A three-state model of the dipole moment μ_y of HSMg, bounded by hand

HSMg lies in the yz plane, with z pointing from S to Mg and H on the +y side. It has S–H = 1.36 Å, S–Mg = 2.36 Å and ∠HSMg = 92°. Take the Coulomb Hamiltonian Ĥ of 7 electrons (22 more are frozen) in 8 orbitals: 10a′² 11a′² 3a″² 12a′¹ of Hartree–Fock (ROHF) in cc-pVDZ, and the 4 virtual combinations closest to the ANO-RCC-MB space. A is the dipole moment μ_y, Σqy over all charges q, about the centre of nuclear charge (in D).

Keep only the ROHF determinant Φ and the normalized parts 10a′² → 15a′² of ĤΦ and 12a′ → 13a′ of AΦ. In that order, rounding defines a finite model. With rows separated by semicolons, the energy above Φ's, in 0.01 Eh, is
H = [0, 11, 0; 11, 116, 0; 0, 0, 12],
and A = 0.688 + 0.1B, with
B = [0, 0, 42; 0, −40, 0; 42, 0, 1].
Enclose ⟨B⟩ in the lowest eigenvector ψ of H, whose eigenvalue is E₀. Bounds are rounded outwards.

The bounds on s² and 2sΔ, and the second proof's energy U, are rounded up before they are used. Widths and the percentage come from the printed numbers.

Without its first row and column, H has Gershgorin discs that start at 116 and 12. By interlacing, its second eigenvalue is at least β = 12. The discs of B give −42 ≤ B ≤ 43. A trial vector with mean energy U and variance σ² is within an angle of ψ whose sine s obeys s² ≤ σ²/(σ² + (β − U)²). If B has mean b and variance Δ² in it, splitting ψ along and across it gives b − 2sΔ − s²(b + 42) ≤ ⟨B⟩ ≤ b + 2sΔ + s²(43 − b).

Φ itself has U = b = 0, σ² = 11² = 121 and Δ² = 42² = 1764. So s² ≤ 121/(121 + 12²) ≈ 0.457, 2sΔ ≤ 56.8, and ⟨B⟩ lies in [−76, 77].

First-order perturbation theory gives (1, −11/116, 0/12), and 20 times that rounds to v = (20, −2, 0). Then v·v = 404, Hv = (−22, −12, 0) and Bv = (0, 80, 840), so U = −416/404 ≈ −1.029703, σ² = 628/404 − U² ≈ 0.49417, b = −160/404 ≈ −0.396 and Δ² = 712000/404 − b² ≈ 1762. So s² ≤ 0.49417/(0.49417 + 13.03²) ≈ 0.00291, 2sΔ ≤ 4.53, and ⟨B⟩ lies in [−5.1, 4.3].

Correcting each entry but the first by its residual over H_ii − U gives (20, −2 + 14.1/117, 0/13), and 5 times that rounds to v = (100, −9, 0). Then v·v = 10081, Hv = (−99, 56, 0) and Bv = (0, 360, 4200), so U = −10404/10081 ≈ −1.032040, σ² = 12937/10081 − U² ≈ 0.21820, b = −3240/10081 ≈ −0.321 and Δ² = 17769600/10081 − b² ≈ 1763. So s² ≤ 0.21820/(0.21820 + 13.032²) ≈ 0.00129, 2sΔ ≤ 3.02, and ⟨B⟩ lies in [−3.4, 2.8].

Correcting each entry but the first by its residual over H_ii − U gives (100, −9 − 46.7/117, 0/13), and 5 times that rounds to v = (500, −47, 0). Then v·v = 252209, Hv = (−517, 48, 0) and Bv = (0, 1880, 21000), so U = −260756/252209 ≈ −1.03388856068, σ² = 269593/252209 − U² ≈ 1.4055×10⁻⁶, b = −88360/252209 ≈ −0.350 and Δ² = 444534400/252209 − b² ≈ 1762. So s² ≤ 1.4055×10⁻⁶/(1.4055×10⁻⁶ + 13.034²) ≈ 8.28×10⁻⁹, 2sΔ ≤ 0.00765, and ⟨B⟩ lies in [−0.358, −0.342].

A second proof needs no gap. If H + λB − L is positive, its mean in ψ gives λ⟨B⟩ ≥ L − E₀ ≥ L − U, with U = −1.03388 from the last v. Each L is just under the lowest eigenvalue of H + λB, found numerically, at the best of 12 round λ of each sign. For λ = 0.001 and L = −1.03438 that matrix is [1.03438, 11, 0.042; 11, 116.99438, 0; 0.042, 0, 13.03538]. Eliminating from the last row up, exactly but shown rounded, leaves [1.034245, 11; 11, 116.99438], and finally 1.034245 − 11²/116.99438 ≈ 7×10⁻⁶. All pivots are positive, so ⟨B⟩ ≥ (−1.03438 + 1.03388)/0.001 = −0.5.

For λ = −0.001 and L = −1.03368 that matrix is [1.03368, 11, −0.042; 11, 117.07368, 0; −0.042, 0, 13.03268]. Eliminating from the last row up, exactly but shown rounded, leaves [1.033545, 11; 11, 117.07368], and finally 1.033545 − 11²/117.07368 ≈ 7×10⁻⁶. All pivots are positive, so ⟨B⟩ ≤ (−1.03368 + 1.03388)/(−0.001) = −0.2.

The first proof's best interval is 19 times narrower than the second's. Together they put ⟨B⟩ in [−0.358, −0.342], and this model's ⟨A⟩ in [0.6522, 0.6538] D. Diagonalization (uncertified) gives E₀ = −1.03389, a second eigenvalue of 12.0 against β = 12, and ⟨B⟩ = −0.350, of whose size the width is 4.6%. With all ²A′ states of these orbitals, ⟨A⟩ would be 0.59; the bounds cover neither the truncation nor the rounding.